Four protons and five neutrons in the 0g9/2 shell with an attraction in J = 5 pairs alone: bounds on the lowest I = 25/2, T = 1/2 level

Four protons and five neutrons occupy one j = 9/2 orbit, a finite basis of 20 states. In MeV,
H = −n₅,
where n_J counts the pairs of angular momentum J = 0, …, 9 (isospin 1 for even J, 0 for odd). The lowest level thus has as many J = 5 pairs as its quantum numbers permit. Bound E, the lowest of the 81 levels with total spin I = 25/2 and isospin T = 1/2.

Bounds are rounded outwards (lower ones down, upper ones up), and the certificate's collected terms down. Gaps and percentages come from the printed numbers.

⟨H⟩ depends only on the mean n_J ≥ 0, so minimizing it under any conditions that every state obeys bounds E from below. There are 9·8/2 = 36 pairs, so E ≥ 36·(−1) = −36. Written as a sum over pairs, T² fixes Y = n₀ + n₂ + n₄ + n₆ + n₈ at T(T + 1)/2 + 3·9·7/8 = 24. Likewise I² fixes X = 2 n₁ + 6 n₂ + 12 n₃ + 20 n₄ + 30 n₅ + 42 n₆ + 56 n₇ + 72 n₈ + 90 n₉ at I(I + 1) + 9·7·j(j + 1) = 675/4 + 6237/4 = 1728. These sum rules give −12.00, at n₅ = 12, n₆ = 12 and n₈ = 12.

The square of the rank-k multipole operator (k = 2, …, 9) can't be negative. Recoupled into pairs, it is G_k = 9 + 2 Σ R_k(J) n_J ≥ 0, with R_k(J) = −10(−1)^J{9/2 9/2 J; 9/2 9/2 k} (a 6j symbol). The isovector one (k ≥ 1) is G′_k = 27 + 2 (Σ_(J even) − 3 Σ_(J odd)) R_k(J) n_J ≥ 0. The SO(5) quasi-spin Casimir gives n₀ = [(9 − v)(17 − v)/4 + t(t + 1) − 3/4]/10 at seniority v and reduced isospin t. State counting allows (v, t) = (3, 1/2), (5, 5/2), (5, 3/2), (5, 1/2) and (7, 3/2), with n₀ = 21/10, 2, 3/2, 6/5 and 4/5, and two more, down to 0, so n₀ ≤ 21/10.

Of these 18 inequalities the minimum violates five. Each step imposes the violated one that raises the bound most. Only the closest runners-up are named, and bounds come from the unrounded minima.
1. G₅ = 9 − (858 n₀ + 338 n₁ − 247 n₂ − 387 n₃ − 17 n₄ + 339 n₅ + 104 n₆ − 376 n₇ + 204 n₈ − 36 n₉)/429 is −9.10 there. Imposing G₅ ≥ 0 gives E ≥ −9.04, at n₂ ≈ 6.62, n₅ ≈ 9.04, n₇ ≈ 2.96 and n₈ ≈ 17.38. In its place, G′₃ (which was −13) would give −9.88, G′₇ (which was −12) would give −11.99 and G₂ (which was −14) would give no gain.
2. G′₃ = 27 − (6006 n₀ − 13650 n₁ + 2093 n₂ + 1665 n₃ − 2429 n₄ + 8127 n₅ − 1120 n₆ − 4704 n₇ + 2940 n₈ + 5292 n₉)/3003 is −14.5 there. Imposing G′₃ ≥ 0 gives E ≥ −8.07, at n₂ ≈ 1.89, n₄ ≈ 6.50, n₅ ≈ 8.06, n₇ ≈ 3.94 and n₈ ≈ 15.62. In its place, G₃ (which was −6.0) would give −8.38 and G₄ (which was −4.7) would give −8.63.
3. G₂ = 9 + (66 n₀ + 58 n₁ + 43 n₂ + 23 n₃ + n₄ − 19 n₅ − 32 n₆ − 32 n₇ − 12 n₈ + 36 n₉)/33 is −2.48 there. Imposing G₂ ≥ 0 gives E ≥ −7.73, at n₁ ≈ 0.509, n₂ ≈ 3.06, n₄ ≈ 4.65, n₅ ≈ 7.72, n₇ ≈ 3.77 and n₈ ≈ 16.29. In its place, G₄ (which was −8.1) would give no gain.
4. G₄ = 9 + (2574 n₀ + 1534 n₁ + 39 n₂ − 1041 n₃ − 1051 n₄ − 51 n₅ + 984 n₆ + 664 n₇ − 1116 n₈ + 324 n₉)/1287 is −6.58 there. Imposing G₄ ≥ 0 gives E ≥ −7.45, at n₁ ≈ 0.920, n₂ ≈ 4.50, n₄ ≈ 0.739, n₅ ≈ 7.45, n₆ ≈ 3.10, n₇ ≈ 3.63 and n₈ ≈ 15.66. In its place, G₃ (which was −1.1) would give −7.72.
5. G₃ = 9 − (6006 n₀ + 4550 n₁ + 2093 n₂ − 555 n₃ − 2429 n₄ − 2709 n₅ − 1120 n₆ + 1568 n₇ + 2940 n₈ − 1764 n₉)/3003 is −4.3 there. Imposing G₃ ≥ 0 gives E ≥ −7.37, at n₁ ≈ 0.666, n₂ ≈ 3.75, n₄ ≈ 2.22, n₅ ≈ 7.36, n₆ ≈ 3.68, n₇ ≈ 3.12, n₈ ≈ 14.35 and n₉ ≈ 0.848.
Now all 18 hold. For a certificate, subtract the conditions with rounded multipliers, collect terms, and give all 36 pairs the lowest coefficient:
H ≥ H − 0.1964 G₅ − 0.1219 G′₃ − 0.1379 G₂ − 0.05121 G₄ − 0.01978 G₃ − 0.4456 (Y − 24) − 0.007912 (X − 1728)
≥ 17.4274 − 0.1477 n₀ − 0.6887 n₁ − 0.6887 n₂ − 0.2629 n₃ − 0.6886 n₄ − 0.6887 n₅ − 0.6886 n₆ − 0.6886 n₇ − 0.6887 n₈ − 0.6887 n₉
≥ 17.4274 − 36·0.6887 ≥ −7.37.
Leaving out one group at a time, the linear program falls to −8.91 without the odd-rank G_k, to −8.38 without the G′_k and to −8.07 without the even-rank G_k, and can spare seniority.

Trial states in this sector bound E from above. One of greatest G₂, with n_J ≈ 0.91, 0.86, 4.01, 1.60, 4.88, 1.46, 4.55, 2.11, 9.65, 5.97, gives E ≤ −1.45. The best I = 25/2, T = 1/2 vector in 583 determinants (60 ms), with n_J ≈ 0.11, 0.59, 3.02, 0.95, 4.22, 4.04, 6.47, 2.63, 10.16, 3.78, gives E ≤ −4.04. The best vector's excess of 3.33 MeV over −7.37 comes from the certificate's terms (multiplier times value in the unrounded state), led by 0.1219·9.21 for G′₃ (34%), 0.1964·4.10 for G₅ (24%), 0.1379·4.27 for G₂ (18%), 0.4258·0.954 for n₃ (12%) and 0.05121·4.09 for G₄ (6%).

For O of the form a†a†a† (T1) or a†a†a (T2), the three-body terms of O†O + OO† ≥ 0 cancel, which leaves 49 matrix conditions on the n_J, of size ≤ 10. Step 5 violates 28, above all T2 at rank 3/2 and isospin 1/2. That one implies −19 n₀ − 8 n₁ − 2 n₂ + 21 n₃ + 16 n₄ + 18 n₅ + 71 n₆ + 23 n₇ − 56 n₈ + 29 n₉ ≥ 0, where step 5 has −291, and this cut alone gives −7.21. With all 49, a minimum (uncertified) has n_J ≈ 0.00, 0.50, 3.32, 0.90, 3.07, 5.31, 5.96, 2.63, 11.65, 2.66.
conditions | E ≥ | gap | time
sum rules | −12.00 | 485% | <1 ms
linear program | −7.37 | 203% | 2 ms
+ T1 | −6.94 | 177% | 20 ms
+ T2 | −5.31 | 77% | 70 ms
Gaps to the upper bound are shares of the 1.64 MeV of binding below −2.40, the mean energy of all T = 1/2 states. So −5.31 ≤ E ≤ −4.04 MeV, with the lower bound from the T2 row, whose own certificate isn't printed.

Adding ⟨H⟩ ≤ −4.04 and extremizing each n_J encloses its mean in the true lowest state.
J | linear program | + T1, T2
0 | 0.00 to 2.10 | 0.00 to 1.47
1 | 0.00 to 2.85 | 0.00 to 1.76
2 | 0.00 to 8.08 | 0.66 to 5.43
3 | 0.00 to 6.21 | 0.06 to 3.00
4 | 0.00 to 11.33 | 2.08 to 7.97
5 | 4.04 to 7.37 | 4.04 to 5.31
6 | 0.00 to 16.03 | 4.06 to 10.78
7 | 0.00 to 6.87 | 1.02 to 5.12
8 | 3.47 to 15.16 | 6.52 to 12.71
9 | 0.74 to 6.94 | 1.73 to 5.68
An average state of this isospin has n₅ = 2.4, so the lowest one has at least 1.6 times as many J = 5 pairs.